Sum-rule bounds on the frontier π polarizability of 1H-benzotriazole

1H-Benzotriazole, C₆H₅N₃, has the SMILES c1ccc2[nH]nnc2c1, whose order numbers its heavy atoms. It is held planar, with these (y, z) in Å: C1 (0.94, −1.63), C2 (−0.48, −1.72), C3 (−1.28, −0.59), C4 (−0.62, 0.65), N5 (−1.03, 1.95), N6 (0.05, 2.79), N7 (1.13, 2.09), C8 (0.78, 0.75), C9 (1.58, −0.40). Hydrogens lie on the outer bisectors, with C–H = 1.09 Å and N–H = 1.01 Å. Ĥ is the Coulomb Hamiltonian of 8 of its 10 valence π electrons (54 electrons in all are frozen) in 8 orbitals: π₂² π₃² π₄² π₅² of Hartree–Fock (RHF) in 6-31G, and the 4 virtual π combinations closest to the STO-3G space. Its rounded integrals define a finite-basis problem, not the continuum one. Energies are in Eh, with totals counted from E(RHF) = −393.238 Eh. The Fock levels are π₂ −0.500 (19% each on C1 and C2), π₃ −0.457 (32% on N7), π₄ −0.344, π₅ −0.332 (25% on C3), π₆ 0.149 (29% on N6), π₇ 0.227, π₈ 0.266 (23% on N7) and π₉ 0.443 (19% on C8). Percentages are uncertified weights of orbitals on atoms and, below, of vectors in excitations i → a of the RHF determinant (only the largest are listed).

ψ is the lowest of 1764 ¹A′ states (in Cs). An excited state n, at ω above it, has strength s = |⟨n|Z|ψ⟩|², where Z sums the electrons' coordinates. Bound α_zz = 2Σs/ω, and likewise α_yy, in atomic units, from the sums m_k = Σsωᵏ, which are expectation values in ψ, and a sharp floor under ω. Bounds are rounded outwards. Widths are taken from the printed bounds; other table entries, intermediate steps and diagnostics use unrounded values.

Z takes ψ into 1763 excited ¹A′ states, as 49% π₄ → π₆ and 33% π₅ → π₇. The lowest (30% π₅ → π₆) has ω ≥ Δ = 0.232. Both ψ and Δ come from an untimed diagonalization, and are then verified. The sums are m₀ = 7.98697, m₁ = 3.17127, m₂ = 1.32090 and m₃ = 0.599865. Putting every ω at Δ gives Unsöld's α_zz ≤ 2m₀/Δ = 15.974/0.232 ≈ 68.9. The mean is a₁ = m₁/m₀ = 0.39706, so by convexity α_zz ≥ 15.974/0.39706 ≈ 40.2. With the variance b₁² = m₂/m₀ − a₁² ≈ 0.00773, the worst case is a 2×2 matrix with elements a₁, b₁ and a* that has one level at Δ. That needs a* = 0.232 + 0.00773/(0.39706 − 0.232) ≈ 0.2788, so α_zz ≤ 15.974/(0.39706 − 0.00773/0.2788) ≈ 43.3. From m₃ the true element is a₂ ≈ 0.8243, and 15.974/(0.39706 − 0.00773/0.8243) ≈ 41.20 is a lower bound again. In general the sums through m_2k fix k Lanczos steps, and α_zz = 2m₀/(a₁ − b₁²/(a₂ − b₂²/…)). As the derivatives of 1/ω alternate in sign, this is too low when cut off after a_k (Gauss), and too high when closed by the a* that puts a pole at Δ (Radau):
k | a_k | b_k | a* | α_zz ≥ | ≤ | width/middle
1 | 0.3971 | 0.08791 | 0.2788 | 40.2 | 43.3 | 7.4%
2 | 0.8243 | 0.3061 | 0.4038 | 41.20 | 41.60 | 0.97%
3 | 0.8526 | 0.4756 | 0.7359 | 41.35 | 41.47 | 0.29%
4 | 1.194 | 0.5616 | 0.9212 | 41.411 | 41.445 | 0.082%
5 | 1.520 | 0.6614 | 0.9623 | 41.427 | 41.438 | 0.027%

The 5 steps take 16 ms. At k = 2, Gauss puts the rounded strengths 7.687 at 0.380 and 0.300 at 0.842, and Radau 0.508 at 0.232, 7.345 at 0.398 and 0.134 at 0.996. The uncertified spectrum's main lines are 0.332 at 0.316 (25% π₄ → π₈), 0.598 at 0.392 (29% π₄ → π₇) and 5.52 at 0.393 (45% π₅ → π₇). Radau's pole at Δ gives 11% of its bound, but the real level only 2.9% of α_zz. The upper side has 42% of the unrounded slack. The oscillator strengths sum to 2m₁ = 6.34, against 8 active electrons.

Y takes ψ into 1763 excited ¹A′ states, as 33% π₅ → π₆, 25% π₄ → π₇ and 20% π₃ → π₈. The lowest (30% π₅ → π₆) has ω ≥ Δ = 0.232. Here m₀ = 6.122, so α_yy ≤ 12.24/0.232 ≈ 52.8, and then:
k | a_k | b_k | a* | α_yy ≥ | ≤ | width/middle
1 | 0.4491 | 0.1101 | 0.2879 | 27.2 | 30.1 | 10%
2 | 0.6800 | 0.3110 | 0.4787 | 28.39 | 28.90 | 1.8%
3 | 0.8628 | 0.3855 | 0.6188 | 28.62 | 28.75 | 0.45%
4 | 1.149 | 0.5087 | 0.7204 | 28.676 | 28.709 | 0.12%

By each table's last row, the difference α_zz − α_yy lies in [12.718, 12.762], and its sign is settled at k = 1. At a frequency ν < 0.232, 2/ω becomes 1/(ω − ν) + 1/(ω + ν). At k = 5, the ν² coefficient of α_zz lies in [297.0, 299.3], and α_zz(ν) in:
ν | k = 1 | k = 2 | k = 5
0.07 | [41.5, 45.5] | [42.63, 43.23] | [42.940, 42.967]
0.14 | [45.9, 55.1] | [47.5, 49.4] | [48.32, 48.49]
0.21 | [55.8, 120.4] | [59.0, 75.8] | [62.0, 66.5]